A lower bound worked in full for HAsB with As–H at 2.5 Å, (3e, 3o)

The model geometry is Cs, with these bond lengths in Å: B–As 1.81; As–H 1.70. Angle: H–As–B 47°. From there As–H is set to 2.5 Å, the pieces moving rigidly. H is the Coulomb Hamiltonian of 3 electrons in the 3 natural orbitals of a ²A′ CASSCF/cc-pVDZ solution, with 18 inner orbitals (13 a′, 5 a″) kept full.

Orbitals (Cs labels; main atomic weights):
1 (a′): mixed; H 1s 47%, B 2p 30%
2 (a′): on B; B 2p 59%, B 2s 32%
3 (a′): σ*(As–H); H 1s 51%, As 4p 26%

With E_pq = Σ_σ a†_pσ a_qσ, and leaving out the constant energy of the nuclei and inner orbitals, H = Σ h_pq E_pq + ½ Σ (pq|rs)(E_pq E_rs − δ_qr E_ps). The integrals below, rounded to whole millihartrees (mEh), define this finite model, whose lower bounds say nothing about the continuum. Those not related to them by permutation symmetry are zero.
h₁₁ = −1120, h₂₂ = −981, h₃₃ = −844, h₁₂ = −32, h₁₃ = 41, h₂₃ = −23
(11|11) = 416, (22|22) = 479, (33|33) = 421, (11|22) = 291, (11|33) = 407, (22|33) = 288
(12|12) = 15, (13|13) = 131, (23|23) = 19
(11|12) = 5, (11|13) = −82, (11|23) = 12, (12|13) = 3, (12|22) = 27, (12|23) = 15, (13|22) = 47, (13|23) = −10, (13|33) = −88, (22|23) = 32, (23|33) = 8

Enclose its lowest doublet energy E by a trial state and a certificate short enough to check.

Energy bounds are rounded outwards (lower ones down, upper ones up), and floors on eigenvalues and the certificate's constant are rounded down. Gaps come from the printed energies.

The determinant Φ with occupations |210⟩ has E₀ = 2h₁₁ + h₂₂ + (11|11) + 2(11|22) − (12|12) = −2238. These orthogonal functions have its spin:
E₃₁²Φ/2, with coupling to Φ (13|13) = 131, lies −2h₁₁ + 2h₃₃ − (11|11) + (33|33) − 2(11|22) + 2(22|33) + (12|12) − (23|23) = 547 above it
E₃₂E₂₁Φ, with squared norm 2 and coupling to Φ h₁₃ + (11|13) + (12|23) + (13|22) = 21
On Φ and these, H − E₀ has the lower triangle [0; 131, 547; 21, −30, 450]. The coefficients 1, −0.23, −0.05 give E ≤ −2238 − 32.9887/1.0579 ≤ −2269.18. Full CI, which is numerically exact, gives E ≤ −2270.569, so the correlation energy E₀ − E is 32.569 mEh.

On 3 electrons, H is a sum over pairs of K = (h + h′)/2 + v, where h and h′ act on the pair's two electrons and v is their repulsion. A doublet has on average 1.5 singlet and 1.5 triplet pairs. Each costs at least K's lowest eigenvalue for its spin (the D condition). The normalized pair 11 has 2×(−1120)/2 + 416 = −704.0, and 12 has (−1120 − 981)/2 + 291 ± 15. Here are K's blocks, as rounded lower triangles, each with a floor on its eigenvalues that was proved by exact elimination.
Singlet 11, 12, 13, 22, 23, 33: [−704.0; −15.6, −744.5; −87.0, 3.5, −444.0; 15.0, 15.6, 21.2, −502.0; 4.2, 82.5, −26.0, 29.0, −605.5; 131.0, −14.1, −95.5, 19.0, −4.9, −423.0] ≥ −787.5
Triplet 12, 13, 23: [−774.5; −2.5, −706.0; −52.5, −6.0, −643.5] ≥ −793.2
So E ≥ −1.5×787.5 − 1.5×793.2 ≥ −2371.1, a gap of 309% of the correlation energy.

Holes give the Q condition. The full shell has the Fock elements F₁₁ = −1120 + 416 + 2×291 − 15 + 2×407 − 131 = 546, F₂₂ = −981 + 479 + 2×291 − 15 + 2×288 − 19 = 622, F₃₃ = −844 + 421 + 2×407 − 131 + 2×288 − 19 = 817, F₁₂ = 10, F₁₃ = −50 and F₂₃ = 38, and the energy tr(h + F) = −960. Its 3 holes have −F for h and the same repulsion, and form 1.5 singlet and 1.5 triplet pairs.
Singlet 11, 12, 13, 22, 23, 33: [−130.0; 0, −278.0; −80.6, −4.0, −143.5; 15.0, 31.1, 21.2, −143.0; 4.2, 87.0, −15.0, 18.4, −412.5; 131.0, −14.1, −89.1, 19.0, −15.6, −396.0] ≥ −470.2
Triplet 12, 13, 23: [−308.0; −10.0, −405.5; −57.0, 5.0, −450.5] ≥ −470.6
So E ≥ −960 − 1.5×470.2 − 1.5×470.6 = −2371.2, a gap of 309%.

Subtracting squares first does better. Let γ_pq = ⟨E_pq⟩ and Γ_pq,rs = Σ_στ ⟨a†_pσ a†_qτ a_sτ a_rσ⟩ = Γ_qp,sr = Γ_rs,pq in a real state, so that ⟨H⟩ = Σ h_pq γ_pq + ½ Σ (pr|qs) Γ_pq,rs. ‖B‖² is ⟨B†B⟩ summed over any spin components, P†_pq = a†_p↑a†_q↓ + a†_q↑a†_p↓ (one term if p = q), and σ_pq = a†_p σ a_q with Pauli's matrices.
s₁ = ‖P†₁₁ − 0.89P†₁₃ + 0.25P†₃₃ − 0.07P†₁₂‖² = 2.6565 − 1.797γ₁₁ − 0.0049γ₂₂ − 0.8546γ₃₃ + 0.14γ₁₂ + 2.225γ₁₃ − 0.1246γ₂₃ + 0.5Γ₁₁,₁₁ + 0.0049Γ₁₂,₁₂ + 0.0049Γ₁₂,₂₁ + 0.7921Γ₁₃,₁₃ + 0.7921Γ₁₃,₃₁ + 0.03125Γ₃₃,₃₃ − 0.14Γ₁₁,₁₂ − 1.78Γ₁₁,₁₃ + 0.25Γ₁₁,₃₃ + 0.1246Γ₁₂,₁₃ + 0.1246Γ₁₂,₃₁ − 0.035Γ₁₂,₃₃ − 0.445Γ₁₃,₃₃
s₂ = ‖P†₂₂ + 0.9P†₁₂ + 0.22P†₂₃‖² = 2.7168 − 0.81γ₁₁ − 1.8584γ₂₂ − 0.0484γ₃₃ − 1.8γ₁₂ − 0.396γ₁₃ − 0.44γ₂₃ + 0.81Γ₁₂,₁₂ + 0.81Γ₁₂,₂₁ + 0.5Γ₂₂,₂₂ + 0.0484Γ₂₃,₂₃ + 0.0484Γ₂₃,₃₂ + 1.8Γ₁₂,₂₂ + 0.396Γ₁₂,₂₃ + 0.396Γ₁₂,₃₂ + 0.44Γ₂₂,₂₃
s₃ = ‖P†₂₂ + 0.12P†₁₁‖² = 1.0144 − 0.0144γ₁₁ − γ₂₂ + 0.0072Γ₁₁,₁₁ + 0.5Γ₂₂,₂₂ + 0.12Γ₁₁,₂₂
s₄ = ‖σ₁₃ − 0.23σ₃₁ − 0.11σ₂₂ + 0.1σ₁₂‖² = 0.1587γ₁₁ + 0.0663γ₂₂ + 3γ₃₃ + 0.6γ₂₃ − 0.02Γ₁₂,₁₂ − 0.01Γ₁₂,₂₁ − 2.1058Γ₁₃,₁₃ − 1.0529Γ₁₃,₃₁ − 0.0363Γ₂₂,₂₂ + 0.138Γ₁₁,₂₃ + 1.38Γ₁₁,₃₃ − 0.4Γ₁₂,₁₃ + 0.066Γ₁₂,₂₂ + 0.3388Γ₁₂,₂₃ − 0.2Γ₁₂,₃₁ + 0.1694Γ₁₂,₃₂

In ⟨H⟩ − 104.7s₁ − 12.2s₂ − 68.2s₃ − 53s₄, these coefficients change:
constant: −2.6565×104.7 − 2.7168×12.2 − 1.0144×68.2 ≥ −380.47
γ₁₁: −1120 + 1.797×104.7 + 0.81×12.2 + 0.0144×68.2 − 0.1587×53 ≈ −929.4
γ₂₂: −981 + 0.0049×104.7 + 1.8584×12.2 + 68.2 − 0.0663×53 ≈ −893.13
γ₃₃: −844 + 0.8546×104.7 + 0.0484×12.2 − 3×53 ≈ −912.93
γ₁₂: −64 − 0.14×104.7 + 1.8×12.2 ≈ −56.7
γ₁₃: 82 − 2.225×104.7 + 0.396×12.2 ≈ −146.13
γ₂₃: −46 + 0.1246×104.7 + 0.44×12.2 − 0.6×53 ≈ −59.39
Γ₁₁,₁₁: 208 − 0.5×104.7 − 0.0072×68.2 ≈ 155.16
Γ₁₂,₁₂: 291 − 0.0049×104.7 − 0.81×12.2 + 0.02×53 ≈ 281.66
Γ₁₂,₂₁: 15 − 0.0049×104.7 − 0.81×12.2 + 0.01×53 ≈ 5.13
Γ₁₃,₁₃: 407 − 0.7921×104.7 + 2.1058×53 ≈ 435.67
Γ₁₃,₃₁: 131 − 0.7921×104.7 + 1.0529×53 ≈ 103.87
Γ₂₂,₂₂: 239.5 − 0.5×12.2 − 0.5×68.2 + 0.0363×53 ≈ 201.22
Γ₂₃,₂₃: 288 − 0.0484×12.2 ≈ 287.41
Γ₂₃,₃₂: 19 − 0.0484×12.2 ≈ 18.41
Γ₃₃,₃₃: 210.5 − 0.03125×104.7 ≈ 207.23
Γ₁₁,₁₂: 10 + 0.14×104.7 ≈ 24.66
Γ₁₁,₁₃: −164 + 1.78×104.7 ≈ 22.37
Γ₁₁,₂₂: 15 − 0.12×68.2 ≈ 6.82
Γ₁₁,₂₃: 6 − 0.138×53 ≈ −1.31
Γ₁₁,₃₃: 131 − 0.25×104.7 − 1.38×53 ≈ 31.69
Γ₁₂,₁₃: 24 − 0.1246×104.7 + 0.4×53 ≈ 32.15
Γ₁₂,₂₂: 54 − 1.8×12.2 − 0.066×53 ≈ 28.54
Γ₁₂,₂₃: 30 − 0.396×12.2 − 0.3388×53 ≈ 7.21
Γ₁₂,₃₁: 6 − 0.1246×104.7 + 0.2×53 ≈ 3.55
Γ₁₂,₃₂: 94 − 0.396×12.2 − 0.1694×53 ≈ 80.19
Γ₁₂,₃₃: −20 + 0.035×104.7 ≈ −16.34
Γ₁₃,₃₃: −176 + 0.445×104.7 ≈ −129.41
Γ₂₂,₂₃: 64 − 0.44×12.2 ≈ 58.63
Sharing each, unrounded, among its equal moments gives new integrals, and a new K.
Singlet 11, 12, 13, 22, 23, 33: [−619.08; −2.61, −624.46; −35.85, 3.01, −381.62; 6.82, 0.14, 21.21, −490.68; −0.93, 7.17, −24.17, 20.46, −597.21; 31.69, −11.55, −143.17, 19.00, −9.68, −498.48] ≥ −627.08
Triplet 12, 13, 23: [−634.73; −0.55, −589.36; 0.04, −4.17, −634.03] ≥ −634.75
So E ≥ −380.47 − 1.5×627.08 − 1.5×634.75 ≥ −2273.22, a gap of 8.1%, and with the short trial state −2273.22 ≤ E ≤ −2269.18.

What each square buys, with the weights optimized afresh each time:
square | E ≥ with those up to it | E ≥ with all but it
s₁ | −2294.4 | −2345.7
s₂ | −2291.1 | −2285.1
s₃ | −2285.2 | −2291.1
s₄ | −2273.2 | −2285.2

A semidefinite program over all squares of aa, a†a† and a†a (DQG) certifies −2271.850 (a gap of 3.9%, in 0.01 s). Adding T1 and T2′, the sums of two squares of cubic operators whose three-electron terms cancel, gives −2270.570 (exact but for rounding).